Moment hierarchy for the spin-1/2 XY model on a three-coordinated trigonal net, J = (0.5, 1, 0.6)

Spins 1/2 with Pauli matrices X, Y, Z sit on an infinite three-coordinated trigonal net. Its 3D cell has six sites (A1 to A6), and A6(0,0,−1) is A6 shifted by (0,0,−1) cells. Each cell's nine bonds form three symmetry classes:
class 1, J₁ = 0.5: A1–A6, A2–A3, A4–A5 (making dimers)
class 2, J₂ = 1: A1–A2, A3–A4, A5–A6(0,0,−1) (making dimers)
class 3, J₃ = 0.6: A1–A2(−1,−1,−1), A3–A4(1,0,0), A5–A6(0,1,−1) (making dimers)
H = Σ J (XᵢXⱼ + YᵢYⱼ) counts each bond once. Bound the ground-state energy per site, e.

Bounds and proved ranges are rounded outwards (lower ends down, upper ends up). Gaps and percentages come from the printed numbers.

Let t₁, t₂, t₃ be the means of ⟨XX + YY⟩ over each class. Then e = 0.25 t₁ + 0.5 t₂ + 0.3 t₃. Averaged over spin rotations about z, a bond has ⟨XX⟩ = ⟨YY⟩ = t/2. Squares give a first bound. Products are symmetrized, so that anticommuting strings cancel, and a string outside H is bounded by ±1.
Call A1 site 0 and A6, A2, A2(−1,−1,−1) sites 1 to 3, with T₁ = X₀X₁+Y₀Y₁, T₂ = X₀X₂+Y₀Y₂ and T₃ = X₀X₃+Y₀Y₃. For V = 3.5 + 0.5 T₁ + T₂ + 0.6 T₃,
  0 ≤ V² = 12.25 + 3.5 T₁ + 7T₂ + 4.2 T₃ + 0.25 T₁² + T₁T₂ + 0.6 T₁T₃ + T₂² + 1.2 T₂T₃ + 0.36 T₃².
On average T₁ = t₁, T₂ = t₂, T₃ = t₃, T₁² ≤ 4, T₁T₂ ≤ 2, T₁T₃ ≤ 2, T₂² ≤ 4, T₂T₃ ≤ 2 and T₃² ≤ 4, so 3.5 t₁ + 7t₂ + 4.2 t₃ ≥ −24.29.
Multiplying by 1/14 gives e ≥ −1.7350.

Any state bounds e from above. These repeat a unit along the given cell vectors, perhaps with commuting or disjoint gates on top, so that interval arithmetic can evaluate them on the infinite lattice.
optimized unit | repeated by | e ≤
six unentangled spins | (1,0,0) (0,1,0) (0,0,1) | −1.05 + 10⁻⁶
six spins with 9 commuting gates exp(−iθSᶻSᶻ), one a bond, in local axes | (1,0,0) (0,1,0) (0,0,1) | −1.2003
one 12-site cluster | (1,1,0) (1,0,1) (0,1,1) | −1.1917
one 12-site cluster joined by three 4-site gates | (1,1,0) (1,0,1) (0,1,1) | −1.2180

The matrix ⟨P†Q⟩ over any list of operators is positive semidefinite in every state. A ground state averaged over symmetries keeps its energy, so entries can be equated under translations and 6 point operations, and many vanish or coincide by spin symmetries and time reversal. Optimizing over the remaining entries, or moments, is a semidefinite program, whose dual certificate is verified in interval arithmetic. The list is centred on A1, with 1 included, and reach is the sum of an operator's sites' distances from the centre, in bonds. For example, with A1, A6, A2, A2(−1,−1,−1) as sites 0 to 3, the matrix's real part includes
P \ Q | X₀ | X₁ | X₂ | iZ₀Y₂ | iZ₀Y₃
X₀ | 1 | (1/2)t₁ | (1/2)t₂ | (1/2)t₂ | (1/2)t₃
X₁ | (1/2)t₁ | 1 | ⟨X₁X₂⟩ | 0 | 0
X₂ | (1/2)t₂ | ⟨X₁X₂⟩ | 1 | −⟨Z₀Z₂⟩ | 0
iZ₀Y₂ | (1/2)t₂ | 0 | −⟨Z₀Z₂⟩ | 1 | ⟨Y₂Y₃⟩
iZ₀Y₃ | (1/2)t₃ | 0 | 0 | ⟨Y₂Y₃⟩ | 1

rung | operators added (how many) | moments | e ≥ | relative gap to −1.2180 | uncertified t₁, t₂, t₃ | seconds
1 | X, Y, Z to reach 1 (12); H's own bond strings to reach 1 (6) | 12 | −1.4850 | 22% | −1.41, −1.41, −1.41 | <0.1
2 | X, Y, Z to reach 3 (66); H's own bond strings to reach 5 (42) | 400 | −1.4850 | 22% | −1.41, −1.41, −1.41 | <0.1
3 | other Pauli strings on bonds to reach 3 (63) | 625 | −1.2940 | 6.2% | −0.99, −1.46, −1.06 | 0.1
4 | products of spins two steps apart to reach 2 (81) | 1212 | −1.2810 | 5.2% | −0.98, −1.45, −1.04 | 0.6
5 | three-spin products to reach 2 (81) | 1344 | −1.2739 | 4.6% | −0.95, −1.46, −1.02 | 0.8
6 | X, Y, Z to reach 4 (138); other Pauli strings on bonds to reach 5 (147) | 3606 | −1.2580 | 3.3% | −0.94, −1.44, −1.01 | 9
Three-spin products live on connected triples.

Starting from rung 5's −1.2739, each group of operators is either dropped or extended by one shell, and the extensions' gains were used to choose rung 6:
operators | e ≥ if dropped | next reach (how many) | moments | e ≥ if extended
X, Y, Z | −1.2921 | 4 (138) | 2496 | −1.2654
H's own bond strings | −1.2743 | 7 (90) | 2320 | −1.2727
other Pauli strings on bonds | −1.2873 | 5 (147) | 2454 | −1.2636
products of spins two steps apart | −1.2829 | not run | – | –
three-spin products | −1.2810 | 3 (243) | 1872 | −1.2703
Dropping X, Y, Z costs most, 0.0182 or 33% of that rung's gap. Of the extensions that were run, that of other Pauli strings on bonds gains most, 0.0103 or 18% of that rung's gap.

Rung 6 raises the −1.7350 worked out above to −1.2580, with a separate certificate that isn't printed. So −1.2580 ≤ e ≤ −1.2180, which is 0.1680 to 0.2080 below the unentangled state's −1.05. Quantum Monte Carlo on 1296 sites at temperature 1/10 gives an uncertified −1.2230 ± 0.0004, 88% of the way from the lower bound to the upper. Minimizing and maximizing a mean under rung 5 and e ≤ −1.2180 bounds it too.
symmetry-averaged mean | rung 6, uncertified | best trial state | proved range
t₁ | −0.940 | −0.894 | −1.329 to −0.456
t₂ | −1.440 | −1.417 | −1.780 to −1.087
t₃ | −1.010 | −0.953 | −1.395 to −0.543
XX on A1–A3 (2 steps) | 0.406 | not run | 0.184 to 0.556
XX on A1–A5(0,−1,1) (2 steps) | 0.374 | not run | 0.086 to 0.547
XX on A1–A4 (3 steps) | −0.388 | not run | −0.606 to −0.013
XX on A1–A4(0,0,1) (3 steps) | −0.379 | not run | not run
XX on A1–A5 (4 steps) | 0.377 | not run | not run

At other values of J₃, rung 5 and a state with commuting gates, its repeating unit and angles chosen afresh for each row, give these bounds, beside the rung's uncertified means:
J₃ | e ≥ | e ≤ | relative gap | t₁ | t₂ | t₃ | XX on A1–A3
0 | −1.0783 | −1.0016 | 7.7% | −0.67 | −1.82 | 0.00 | 0.31
0.2 | −1.1094 | −1.0414 | 6.5% | −0.80 | −1.71 | −0.55 | 0.36
0.4 | −1.1803 | −1.1117 | 6.2% | −0.91 | −1.57 | −0.84 | 0.40
0.8 | −1.3832 | −1.3024 | 6.2% | −0.96 | −1.36 | −1.16 | 0.42
1 | −1.5048 | −1.4155 | 6.3% | −0.94 | −1.27 | −1.27 | 0.41
1.4 | −1.7779 | −1.6701 | 6.5% | −0.85 | −1.09 | −1.46 | 0.37